Quantum Max Cut on a 4-regular graph with 11 vertices and 22 edges

On 11 qubits, hᵢⱼ = (1 − SWAPᵢⱼ)/2 projects on a singlet. Bound the top eigenvalue λ of Σ hᵢⱼ over the 22 edges 1–2, 1–3, 1–7, 1–8, 2–3, 2–5, 2–6, 3–4, 3–9, 4–5, 4–7, 4–11, 5–6, 5–10, 6–7, 6–10, 7–8, 8–9, 8–11, 9–10, 9–11, 10–11.

Bounds are rounded outwards (lower ones down, upper ones up). Percentages come from the printed bounds, and the share of λ that the matching achieves is rounded down.

Any state's score bounds λ from below. A maximum cut, {1,3,5,7,10,11} | {2,4,6,8,9}, misses 1–3, 1–7, 2–6, 5–10, 8–9, 10–11, and scores 16/2 as a product state. Singlets on the matching 1–8, 2–6, 3–9, 4–11, 5–10 leave 1/4 on the other edges, and score 5 + 17/4 = 9.25.

From above, a star of d edges has Σh ≤ (d+1)/2, so the positive parts of 2⟨h⟩ − 1 form a fractional matching. Its dual, yᵢ + yⱼ ≥ 1 with y = 1/2 on every vertex, gives λ ≤ (22 + 5.5)/2 = 13.75.

Squares of Hermitian operators are nonnegative, and expand by h² = h and {hᵢⱼ, hᵢₖ} = (hᵢⱼ + hᵢₖ − hⱼₖ)/2. Images are under (2 8)(3 7)(5 11)(6 9).
  (4 − 2(h₁,₂ + h₂,₅ + h₂,₆) − h₂,₃)² = 16 − 7(h₁,₂ + h₂,₅ + h₂,₆) − 4h₂,₃ − (h₁,₃ + h₃,₅ + h₃,₆) − 2(h₁,₅ + h₁,₆ + h₅,₆), weight 9, 2 images
  (8 − 2h₁,₃ − h₂,₃ − 4h₃,₄ − 5h₃,₉)² = 64 − 18h₁,₃ − 9.5h₂,₃ − 32h₃,₄ − 37.5h₃,₉ − h₁,₂ − 4h₁,₄ − 5h₁,₉ − 2h₂,₄ − 2.5h₂,₉ − 10h₄,₉, weight 3, 2 images
  (5 − 2(h₃,₄ + h₄,₅ + h₄,₇ + h₄,₁₁))² = 25 − 10(h₃,₄ + h₄,₅ + h₄,₇ + h₄,₁₁) − 2(h₃,₅ + h₃,₇ + h₃,₁₁ + h₅,₇ + h₅,₁₁ + h₇,₁₁), weight 19
  (6 − 3(h₂,₅ + h₅,₁₀) − 2(h₄,₅ + h₅,₆))² = 36 − 16.5(h₂,₅ + h₅,₁₀) − 12(h₄,₅ + h₅,₆) − 3(h₂,₄ + h₂,₆ + h₄,₁₀ + h₆,₁₀) − 4.5h₂,₁₀ − 2h₄,₆, weight 8, 2 images
  (5 − 2(h₂,₆ + h₆,₁₀) − h₅,₆ − 3h₆,₇)² = 25 − 10(h₂,₆ + h₆,₁₀) − 5.5h₅,₆ − 13.5h₆,₇ − (h₂,₅ + h₅,₁₀) − 3(h₂,₇ + h₇,₁₀) − 2h₂,₁₀ − 1.5h₅,₇, weight 12, 2 images
  (5 − 2(h₅,₁₀ + h₆,₁₀ + h₉,₁₀ + h₁₀,₁₁))² = 25 − 10(h₅,₁₀ + h₆,₁₀ + h₉,₁₀ + h₁₀,₁₁) − 2(h₅,₆ + h₅,₉ + h₅,₁₁ + h₆,₉ + h₆,₁₁ + h₉,₁₁), weight 14
  (3 − 2(h₁,₂ + h₁,₃ + h₂,₃))² = 9 − 6(h₁,₂ + h₁,₃ + h₂,₃), weight 37, 2 images
  (3 − 2(h₂,₅ + h₂,₆ + h₅,₆))² = 9 − 6(h₂,₅ + h₂,₆ + h₅,₆), weight 13, 2 images
The weighted sum is ≥ 0, with constant 2×9×16 + 2×3×64 + 19×25 + 2×8×36 + 2×12×25 + 14×25 + 2×37×9 + 2×13×9 = 3573. Dropping non-edges, each coefficient of −h should reach 286:
  1–2, 1–8: 9×7 + 3×1 + 37×6 = 288
  1–3, 1–7: 9×1 + 3×18 + 37×6 = 285, short by 1 each
  2–3, 7–8: 9×4 + 3×9.5 + 37×6 = 286.5
  2–5, 8–11: 9×7 + 8×16.5 + 12×1 + 13×6 = 285, short by 1 each
  2–6, 8–9: 9×7 + 8×3 + 12×10 + 13×6 = 285, short by 1 each
  3–4, 4–7: 3×32 + 19×10 = 286
  3–9, 6–7: 3×37.5 + 12×13.5 = 274.5, short by 11.5 each
  4–5, 4–11: 19×10 + 8×12 = 286
  5–6, 9–11: 9×2 + 8×12 + 12×5.5 + 14×2 + 13×6 = 286
  5–10, 10–11: 8×16.5 + 12×1 + 14×10 = 284, short by 2 each
  6–10, 9–10: 8×3 + 12×10 + 14×10 = 284, short by 2 each
Since h ≤ 1, λ ≤ (3573 + 37)/286 < 12.6224.

Diagonalization certifies 11.1486 ≤ λ ≤ 11.1487. Measured from the lower end, the stars are 23% off and these squares 13%. At level k of a hierarchy, a semidefinite program finds the best sum of squares of degree-k polynomials in Paulis or swaps:
  Pauli level 1 (31 moments): λ ≤ 15.7497, 41% off
  swap level 1 (541 moments, 0.1 s): λ ≤ 11.7413, 5.3% off
  Pauli level 2 (541 moments, 0.4 s): λ ≤ 11.5272, 3.4% off

Uncertified ⟨h⟩ at swap level 1 (in brackets, the top eigenstate), for one edge of each symmetry class: 0.56 (0.59) on 1–2, 0.52 (0.53) on 1–3, 0.39 (0.21) on 2–3, 0.61 (0.44) on 2–5, 0.55 (0.64) on 2–6, 0.54 (0.49) on 3–4, 0.70 (0.68) on 3–9, 0.62 (0.66) on 4–5, 0.29 (0.32) on 5–6, 0.59 (0.57) on 5–10, 0.51 (0.45) on 6–10. The relaxation puts 17.850 on the 55 pairs within {1…11}, where a total spin ≥ 1/2 allows (11 − 1)(11 + 3)/8 = 17.5. That constraint alone gives 11.5775, closing 28% of the gap.

Total spin 11/2 scores 0. For each lower total spin S, the top eigenvalue, and its bound from swap level 1 with ⟨hS²⟩ = S(S+1)⟨h⟩ imposed:
  S = 9/2, irrep [10,1], dimension 11 − 1 = 10: x/2 ≈ 3.366, where x² − 10x + 22 = 0; bound 3.503
  S = 7/2, irrep [9,2], dimension 55 − 11 = 44: 6.193; bound 6.595
  S = 5/2, irrep [8,3], dimension 165 − 55 = 110: 8.549; bound 8.952
  S = 3/2, irrep [7,4], dimension 330 − 165 = 165: 10.162; bound 10.603
  S = 1/2, irrep [6,5], dimension 462 − 330 = 132: 11.149; bound 11.575
Only S = 1/2 has a bound reaching λ.

By the printed squares alone, the matching achieves 9.25/12.6224 ≥ 73.2% of λ.